The three lowest ¹Pᵉ levels of He, with the nucleus screened at κ = 0.002

Two electrons move in continuous space around a fixed nucleus of charge 2. In atomic units,
H = p₁²/2 + p₂²/2 − 2exp(−0.002r₁)/r₁ − 2exp(−0.002r₂)/r₂ + 1/r₁₂.
The ¹Pᵉ sector has L = 1, even parity and symmetry in the positions of 1 and 2. It has no s orbitals, so its continuum starts at E∞, the screened 2p energy of He⁺. Enclose its lowest levels E₁ ≤ E₂ ≤ E₃, relative to the binding energies Bₖ = E∞ − Eₖ, taking the bound on E₄ from a homotopy.

Bounds and the final ranges are rounded outwards (lower ends down, upper ends up), but Ritz values along the path to the nearest. Gaps, shortfalls and margins come from the printed numbers, unless stated otherwise.

The start. Dropping 1/r₁₂ leaves H(0), two electrons in −2exp(−0.002r)/r. Counting nodes in interval arithmetic gives −0.49600998012 ≤ E∞ ≤ −0.49600998005. Every other orbital with l ≥ 1 lies above −0.22, and twice that exceeds E∞, so below E∞ one electron stays in 2p. Screening raises a level by between 0 and 0.004:
orbital | Coulomb | screened ≥ | Coulomb + 0.004
3p | −0.22222 | −0.21825 | −0.21822
4p | −0.12500 | −0.12105 | −0.12100
5p | −0.08000 | −0.07608 | −0.07600
6p | −0.05556 | −0.05167 | −0.05156
7p | −0.04082 | −0.03696 | −0.03682
8p | −0.03125 | −0.02744 | −0.02725
9p | −0.02469 | −0.02093 | −0.02069
10p | −0.02000 | −0.01629 | −0.01600
11p | −0.01653 | −0.01287 | −0.01253
12p | −0.01389 | −0.01029 | −0.00989
13p | −0.01183 | −0.00830 | −0.00783
Adding E∞, the lowest ¹Pᵉ levels of H(0) are at least −0.71426 (2p3p), −0.61706 (2p4p), −0.57209 (2p5p), −0.54768 (2p6p), −0.53297 (2p7p), −0.52345 (2p8p), −0.51694 (2p9p), −0.51230 (2p10p), −0.50888 (2p11p), −0.50630 (2p12p) and −0.50431 (2p13p).

The homotopy. H(t) = H(0) + t/r₁₂ increases with t, so a lower bound on a level holds for all later t. Each step picks a t at which level j is still under the known bound ρ on level j + 1, and bounds level j by Temple's inequality, Eⱼ ≥ ⟨H⟩ − σ²/(ρ − ⟨H⟩), for a function of 117 terms with variance σ². It starts from H(0)'s level 11, and rounds each bound down:
t | known | ⟨H(t)⟩ | σ² | new
0.155 | E₁₁ ≥ −0.50431 | −0.504361 | 8.44e-10 | E₁₀ ≥ −0.50438
0.31 | E₁₀ ≥ −0.50438 | −0.504441 | 2.71e-9 | E₉ ≥ −0.50449
0.465 | E₉ ≥ −0.50449 | −0.504560 | 4.89e-9 | E₈ ≥ −0.50463
0.62 | E₈ ≥ −0.50463 | −0.504734 | 6.92e-9 | E₇ ≥ −0.50481
0.78 | E₇ ≥ −0.50481 | −0.504899 | 8.42e-9 | E₆ ≥ −0.505
0.945 | E₆ ≥ −0.505 | −0.505060 | 8.94e-9 | E₅ ≥ −0.50521
1 | E₅ ≥ −0.50521 | −0.508395 | 1.25e-8 | E₄ ≥ −0.5084
So the index falls from 11 to 4, and that level's Ritz value at t = 1 is −0.50839.

The lowest Ritz values along the path, in the homotopy's space of 117 terms:
t | E₁ | E₂ | E₃ | E₄ | E₅
0 | −0.71426 | −0.61706 | −0.57208 | −0.54767 | −0.53297
0.25 | −0.67491 | −0.59252 | −0.55566 | −0.53596 | −0.52423
0.5 | −0.63804 | −0.57012 | −0.54084 | −0.52549 | −0.51645
0.75 | −0.60376 | −0.54995 | −0.52770 | −0.51628 | −0.50965
1 | −0.57229 | −0.53212 | −0.51631 | −0.50839 | −0.50388

Temple and Lehmann. Take the bound on E₄ as ρ = −0.5084. No level lies between E₃ and ρ, so (H − E₃)(H + 0.5084) ≥ 0. Any ψ with ⟨H⟩ < −0.5084 and variance σ² then gives E₃ ≥ ⟨H⟩ − σ²/(−0.5084 − ⟨H⟩). Temple's bound uses the third Rayleigh–Ritz function, and Lehmann's the function that maximizes the right-hand side, among
ψ = AP(Ω) exp(−r₁ − 0.26r₂) + AP(Ω − 2) exp(−1.5r₁ − 1.5r₂) + (1 ↔ 2),
where wⱼ = xⱼ + iyⱼ, A = w₁z₂ − z₁w₂, and each P(n) is any polynomial of degree n in r₁, r₂, r₁₂ (absent for n < 0). The table gives the Ritz upper bound, that function's variance, the two lower bounds, and the gap from Lehmann to Ritz.
Ω | terms | Ritz | σ² | Temple | Lehmann | gap/B₃ | seconds
1 | 4 | −0.176 | 0.0456 | – | – | – | 0.06
2 | 10 | −0.492 | 0.00706 | – | – | – | 0.09
3 | 21 | −0.5158 | 6.49e-5 | −0.5246 | −0.5179 | 0.10 | 0.3
4 | 38 | −0.51627 | 1.41e-5 | −0.5181 | −0.51640 | 0.0064 | 0.5
5 | 63 | −0.516306 | 5.31e-7 | −0.516374 | −0.516318 | 5.9e-4 | 1
6 | 97 | −0.51630747 | 3.92e-8 | −0.5163125 | −0.5163091 | 8.0e-5 | 2
7 | 142 | −0.516307514 | 5.28e-9 | −0.51630819 | −0.51630773 | 1.1e-5 | 4
8 | 199 | −0.516307516 | 4.67e-10 | −0.516307576 | −0.516307537 | 1.0e-6 | 8
Up to Ω = 2 the Ritz value exceeds −0.5084, so no lower bound is given. At Ω = 3, by the unrounded values, Lehmann gives up about 8.8e-5 in ⟨H⟩ to cut σ² from 6.49e-5 to 1.52e-5. Interval arithmetic certifies −0.516307537 ≤ E₃ ≤ −0.516307516, and the upper bound gives the scale B₃ ≈ 0.02030.

A certificate of 10 terms:
ψ = (1 − 0.797r₂ − 0.208r₁₂ + 0.0865r₂² + 0.00192r₁r₂ + 0.0186r₂r₁₂ − 0.00191r₁r₁₂ + 0.00602r₁₂² − 0.000484r₂r₁₂² − 0.000131r₂⁴) A exp(−r₁ − 0.26r₂) + (1 ↔ 2)
has ⟨H⟩ ≈ −0.51622 and σ² ≈ 9.45e-6. Subtracting 9.45e-6/0.00782 gives E₃ ≥ −0.5175, which is 0.059 B₃ short of the upper bound. Refitting without each term in turn, with unrounded coefficients, multiplies the shortfall by 3.2, 10, 4.7, 12, 1.0, 1.8, 1.0, 1.5, 2.8, 15.

Uncertified moments of three trial functions for E₃, where a cusp is the mean logarithmic slope of ψ/A at contact:
function | Ritz, Ω = 3 | Lehmann, Ω = 3 | Ritz, Ω = 8
⟨r₁⟩ = ⟨r₂⟩ | 14.74 | 14.48 | 16.42
⟨r₁₂⟩ | 27.15 | 26.64 | 30.50
⟨1/r₁₂⟩ | 0.04816 | 0.05031 | 0.04195
cusp in r₁ (Kato's value: −1) | −1.008 | −1.001 | −1.000

Level 2. The lower bound on E₃, rounded down, now serves as ρ = −0.5164, with
ψ = AP(Ω) exp(−r₁ − 0.33r₂) + AP(Ω − 2) exp(−1.5r₁ − 1.5r₂) + (1 ↔ 2).
Ω | terms | Ritz | σ² | Temple | Lehmann | gap/B₂ | seconds
1 | 4 | −0.509 | 0.00726 | – | – | – | 0.04
2 | 10 | −0.5318 | 5.46e-5 | −0.5354 | −0.5336 | 0.050 | 0.07
3 | 21 | −0.53210 | 6.61e-6 | −0.53253 | −0.53222 | 0.0033 | 0.3
4 | 38 | −0.5321225 | 5.81e-7 | −0.532160 | −0.532136 | 3.7e-4 | 0.5
5 | 63 | −0.5321229 | 7.62e-8 | −0.5321278 | −0.5321252 | 6.4e-5 | 1
6 | 97 | −0.53212293 | 1.72e-8 | −0.5321241 | −0.53212338 | 1.2e-5 | 2
7 | 142 | −0.532122942 | 1.86e-9 | −0.53212307 | −0.532122988 | 1.3e-6 | 5
Up to Ω = 1 the Ritz value exceeds −0.5164, so no lower bound is given. So −0.532122988 ≤ E₂ ≤ −0.532122942, and the upper bound gives the scale B₂ ≈ 0.03611.

A certificate of 9 terms:
ψ = (r₂ + 0.5r₁₂ − 0.091r₁r₂ − 0.046r₂r₁₂ + 0.096r₁r₁₂ − 0.0097r₂³ + 0.0081r₁r₂² − 0.0084r₁r₂r₁₂) A exp(−r₁ − 0.33r₂) + (−1.5r₂r₁₂) A exp(−1.5r₁ − 1.5r₂) + (1 ↔ 2)
has ⟨H⟩ ≈ −0.532092 and σ² ≈ 6.92e-6. Subtracting 6.92e-6/0.015692 gives E₂ ≥ −0.53254, which is 0.012 B₂ short of the upper bound. Refitted without each term in turn, the shortfall grows by factors of 57, 7.8, 2.3, 5.2, 2.3, 96, 1.9, 1.9, 3.2.

Where the slack in E₂ is. By quadrature, each range of the larger distance holds these shares of the Ritz function's probability and variance:
max(r₁, r₂) | probability at Ω = 6 | σ² at Ω = 2 | σ² at Ω = 6
below 1 | < 0.1% | 0.3% | 9.7%
1 to 4 | 0.7% | 39.3% | 43.6%
4 to 20 | 61.6% | 52.1% | 41.9%
20 to 50 | 37.7% | 8.3% | 4.7%
above 50 | < 0.1% | < 0.1% | 0.1%

Level 1. The lower bound on E₂, rounded down, now serves as ρ = −0.5322, with
ψ = AP(Ω) exp(−r₁ − 0.56r₂) + AP(Ω − 2) exp(−1.5r₁ − 1.5r₂) + (1 ↔ 2).
Ω | terms | Ritz | σ² | Temple | Lehmann | gap/B₁ | seconds
0 | 1 | −0.526 | 0.0172 | – | – | – | 0.04
1 | 4 | −0.569 | 0.00109 | −0.599 | −0.582 | 0.17 | 0.06
2 | 10 | −0.57207 | 9.75e-5 | −0.5746 | −0.57254 | 0.0062 | 0.1
3 | 21 | −0.572279 | 1.06e-5 | −0.57255 | −0.572303 | 3.1e-4 | 0.3
4 | 38 | −0.57229136 | 3.67e-7 | −0.5723006 | −0.57229215 | 1.0e-5 | 0.6
6 | 97 | −0.5722917196 | 1.02e-9 | −0.572291746 | −0.572291733 | 1.8e-7 | 3
Up to Ω = 0 the Ritz value exceeds −0.5322, so no lower bound is given. At Ω = 2, by the unrounded values, Lehmann gives up about 3.5e-4 in ⟨H⟩ to cut σ² from 9.75e-5 to 3.23e-5. So −0.572291733 ≤ E₁ ≤ −0.5722917196, and the upper bound gives the scale B₁ ≈ 0.07628.

A certificate of 8 terms:
ψ = (1 + 0.378r₁ + 0.0892r₂² − 0.115r₁r₂ + 0.0503r₂r₁₂ + 0.0812r₁r₁₂ − 0.00105r₂r₁₂² + 0.000453r₂⁴) A exp(−r₁ − 0.56r₂) + (1 ↔ 2)
has ⟨H⟩ ≈ −0.572236 and σ² ≈ 6.25e-6. Subtracting 6.25e-6/0.040036 gives E₁ ≥ −0.57240, which is 0.0014 B₁ short of the upper bound. Refitted without each term in turn, the shortfall grows by factors of 9.2, 5.6, 22, 12, 18, 12, 2.3, 5.3.

What mattered for E₁. With the space at Ω = 4 restricted in one way at a time, the unrounded bounds lie this far from the unrounded Ritz value at Ω = 6, in units of B₁:
restriction | terms | Ritz above | Lehmann below
full space | 38 | 4.6e-6 | 5.6e-6
without exp(−1.5r₁ − 1.5r₂) | 35 | 7.2e-6 | 1.0e-5
no r₁₂ in P | 17 | 0.011 | 0.091
even powers of r₁₂ in P | 24 | 1.8e-4 | 0.0069
P linear in r₁₂ | 28 | 2.2e-5 | 4.8e-4
P quadratic in r₁₂ | 34 | 4.8e-6 | 1.2e-5

What the starting level buys:
start at t = 0 | steps in t | E₄ ≥ | margin over E₃'s upper bound, in B₃
E₄ ≥ −0.54768 | none | −0.54768 | too low
E₅ ≥ −0.53297 | 0.315 | −0.53324 | too low
E₆ ≥ −0.52345 | 0.27, 0.545 | −0.52402 | too low
E₇ ≥ −0.51694 | 0.235, 0.475, 0.715 | −0.51774 | too low
E₈ ≥ −0.5123 | 0.21, 0.42, 0.63, 0.85 | −0.51318 | 0.15
E₉ ≥ −0.50888 | 0.19, 0.375, 0.565, 0.755, 0.955 | −0.50986 | 0.32
E₁₀ ≥ −0.5063 | 0.17, 0.34, 0.51, 0.68, 0.86, 1 | −0.50841 | 0.39
E₁₁ ≥ −0.50431 | 0.155, 0.31, 0.465, 0.62, 0.78, 0.945, 1 | −0.5084 | 0.39

What follows. One unit of energy is about 27.211 eV, and the approximate values come from the lower ends. The last 2 columns show how far each lower bound falls short of the best upper one, divided by that level's scale.
k | Bₖ | ≈ Bₖ in eV | H(0) | Lehmann
1 | 0.0762817394 to 0.0762817530 | 2.08 | 1.9 | 1.8e-7
2 | 0.036112961 to 0.036113008 | 0.983 | 2.4 | 1.3e-6
3 | 0.020297535 to 0.020297557 | 0.552 | 2.7 | 1.0e-6
The fourth ¹Pᵉ level is bound by at most 0.013.